A band-filling lower bound for the attractive Hubbard model on the face-centred cubic lattice at n = 1

Spin-½ electrons move on an infinite three-dimensional lattice. The bond vectors, in the lattice basis, are (1,0,0), (0,1,0), (0,0,1), (1,0,−1), (1,−1,0), (0,1,−1). Each site has twelve bonds.

  H = −Σ_bonds t T_ij + Σ_sites U d_i,

with T_ij = Σ_σ (c†_iσ c_jσ + h.c.), n_i = n_i↑ + n_i↓ and d_i = n_i↑ n_i↓. Here t = 1 and U = −1. There is n = 1 electron per site, and e is the ground-state energy per site. How well does Pauli's principle for the Hubbard operators bound e?

Bounds are rounded outwards (lower ones down, upper ones up). Gaps and percentages come from the printed numbers.

All sites are equivalent, so a ground state averaged over lattice symmetries and spin rotations has ⟨n_iσ⟩ = 1/2. Split c_σ into ξ_σ = c_σ(1 − n_−σ) and η_σ = c_σ n_−σ. Their mean anticommutators are 1/2 and 1/2, with no cross term. On a site Σ_σ η†η = 2d and ξ†η = 0, so for any μ and λ, H − μN is a quadratic form in (ξ, η). Each level ε of the hopping matrix gives it the block [[ε − μ, ε − λ], [ε − λ, ε − μ − 0.5]]. Since 0 ≤ A†A ≤ {A, A†} for any sum A of these operators, the matching block of occupations lies between 0 and diag(1/2, 1/2). Its least energy f is the sum of the negative eigenvalues of that diagonal matrix times the form's block. They solve E² − τE + D = 0, with τ the product's trace and D its determinant. With both spins,
  e ≥ μ + 2 avg f(ε),
where avg is the mean over the levels.

The band is ε = −2 cos k₁ − 2 cos k₂ − 2 cos k₃ − 2 cos(k₁ − k₃) − 2 cos(k₁ − k₂) − 2 cos(k₂ − k₃). Let w sum the products of t over the walks of j steps from the origin to each site. By j:
    1: 1 on (−1,0,0), (−1,0,1), (−1,1,0), (0,−1,0), (0,−1,1), (0,0,−1), (0,0,1), (0,1,−1), (0,1,0), (1,−1,0), (1,0,−1), (1,0,0). Σw² = 12.
    2: 12 on (0,0,0); 4 on 18 sites; 2 on 24 sites; 1 on 12 sites. Σw² = 540.
    3: 48 on (0,0,0); 45 on 12 sites; 24 on 6 sites; 18 on 24 sites; 12 on 12 sites; 9 on 24 sites; 6 on 8 sites; 3 on 48 sites; 1 on 12 sites. Σw² = 42240.
    4: 540 on (0,0,0); 360 on 12 sites; 288 on 6 sites; 204 on 24 sites; 148 on 12 sites; 96 on 24 sites; 72 on 8 sites; 52 on 48 sites; 36 on 6 sites; 24 on 36 sites; 16 on 24 sites; 12 on 24 sites; 6 on 24 sites; 4 on 48 sites; 1 on 12 sites. Σw² = 4038300.
    5: 4320 on (0,0,0); 3520 on 12 sites; 2640 on 6 sites; 2080 on 24 sites; 1600 on 12 sites; 1240 on 24 sites; 960 on 8 sites; 710 on 48 sites; 480 on 6 sites; 405 on 12 sites; 370 on 24 sites; 280 on 24 sites; 220 on 24 sites; 160 on 24 sites; 115 on 48 sites; 100 on 24 sites; 50 on 48 sites; 40 on 12 sites; 30 on 24 sites; 25 on 24 sites; 20 on 24 sites; 10 on 48 sites; 5 on 48 sites; 1 on 12 sites. Σw² = 423550512.
The moment M_j = avg ε^j is (−1)^j w at the start, and M_2j = Σw². These and longer walks give M_1 = 0, M_2 = 12, M_3 = −48, M_4 = 540, M_5 = −4320, M_6 = 42240, M_7 = −403200 and M_8 = 4038300.

A site's |t| add up to 12, so x = ε/12 lies in [−1, 1], and any polynomial p(x) ≤ f there gives a bound. It suffices that p ≤ 0, p ≤ τ and p² − τp + D ≥ 0, which exact root isolation confirms. The mean of x^j is M_j/12^j.
  μ = −0.2, λ = 0: τ = ε − 0.05, D = −0.025ε − 0.015, p = −10.383x² + 6.036x − 0.907, and −0.2 + 2(−0.907 − 10.383 × 1/12) gives e ≥ −3.7445.
  μ = 1, λ = 1.3: τ = ε − 1.25, D = 0.025ε − 0.0475, p = −12.57x⁴ − 21.332x³ − 11.444x² + 9.962x − 1.396, and 1 + 2(−1.396 − 11.444 × 1/12 − 21.332 × (−1/36) − 12.57 × 5/192) gives e ≥ −3.1690.
  μ = 1, λ = 1.3: τ = ε − 1.25, D = 0.025ε − 0.0475, p = 15.362x⁶ + 21.445x⁵ − 8.478x⁴ − 24.915x³ − 12.148x² + 10.108x − 1.375, and 1 + 2(−1.375 − 12.148 × 1/12 − 24.915 × (−1/36) − 8.478 × 5/192 + 21.445 × (−5/288) + 15.362 × 55/3888) gives e ≥ −3.1421.
For the last, with each entry rounded from its exact value:
ε | τ | D | roots | f | p
−12 | −13.250 | −0.348 | −13.276, 0.026 | −13.276 | −13.277
−9 | −10.250 | −0.273 | −10.277, 0.027 | −10.277 | −10.316
−6 | −7.250 | −0.198 | −7.277, 0.027 | −7.277 | −7.312
−3 | −4.250 | −0.123 | −4.279, 0.029 | −4.279 | −4.322
0 | −1.250 | −0.048 | −1.287, 0.037 | −1.287 | −1.375
3 | 1.750 | 0.028 | 0.016, 1.734 | 0 | −0.005
6 | 4.750 | 0.103 | 0.022, 4.728 | 0 | −2.092
9 | 7.750 | 0.178 | 0.023, 7.727 | 0 | −5.998
12 | 10.750 | 0.253 | 0.024, 10.726 | 0 | −0.001

Upper bounds come from trial states. Uncorrelated sites, filled at random so as to minimize just the on-site terms, have energy −0.5. A Hartree–Fock state with no appreciable local spins and about equal densities on all sites gives e ≤ −2.8632. Separate rods holding 13/24 of the bonds, in matrix-product states of bond dimension 50, give e ≤ −2.1233. A gap is the distance from a lower bound to −2.8632, relative to the energy −0.5 + 2.8632 = 2.3632 gained over the uncorrelated sites.

Higher degrees use longer walks:
highest degree allowed | μ | λ | lower bound | gap | seconds
2 | −0.2 | 0 | −3.7445 | 37% | 0.2
4 | 1 | 1.3 | −3.1690 | 13% | 0.1
6 | 1 | 1.3 | −3.1421 | 12% | 0.1
8 | 0.71 | 0.96 | −3.0556 | 8.1% | 0.3
12 | 0.63 | 0.88 | −2.9796 | 4.9% | 0.3
16 | 0.75 | 1 | −2.9489 | 3.6% | 0.9
24 | 0.64 | 0.89 | −2.9241 | 2.6% | 1

Bounding the two parts of H separately gives −2.6535 for the free band (at degree 24) and −0.5 for the on-site term, or −3.1535 together, a gap of 12%. The table's last row closes 79% of that. With λ = μ, so that no multiple of ξ†η = 0 is added to H − μ Σ c†c, degree 24 gives −3.0387 in place of −2.9241.

Anderson's bound instead spreads one cell of H − μN over equivalent terms of an operator h on the sites 001 010 011 100 101 110, numbered from 1, and takes its lowest level over all particle numbers. Sites are named by position, so 100 is the site at (1,0,0). The best weights, at μ = −0.42, round to
  h = −6(T_12 + T_13 + T_14 + T_15 + T_23 + T_24 + T_26 + T_35 + T_36 + T_45 + T_46 + T_56)/12 − (d_1 + d_2 + d_3 + d_4 + d_5 + d_6)/6 + 0.42(n_1 + n_2 + n_3 + n_4 + n_5 + n_6)/6.
With 0, 1, 2, … electrons the lowest levels are about 0.00, −1.93, −3.889, −3.847, −3.891, −3.848, −3.891, −3.848, −3.889, −2.93, −2.02, −1.06, −0.16. The proved minimum gives e ≥ −3.8912 − 0.42 = −4.3112.
Below, n varies, and new upper bounds are from mean-field states.
n | separate parts | degree 24 | cluster | upper bound
1/4 | −1.9290 | −1.8219 | −3.0215 | −1.8029
1/2 | −2.7980 | −2.6182 | −4.0998 | −2.5831
3/4 | −3.1351 | −2.9156 | −4.2060 | −2.8607
1 | −3.1535 | −2.9241 | −4.3112 | −2.8632
The cluster never beats the degree-24 bound here.

Result: −2.9241 ≤ e ≤ −2.8632, a gap of 2.6%. The lower bound comes from band filling at degree 24, by a separate certificate that is not shown.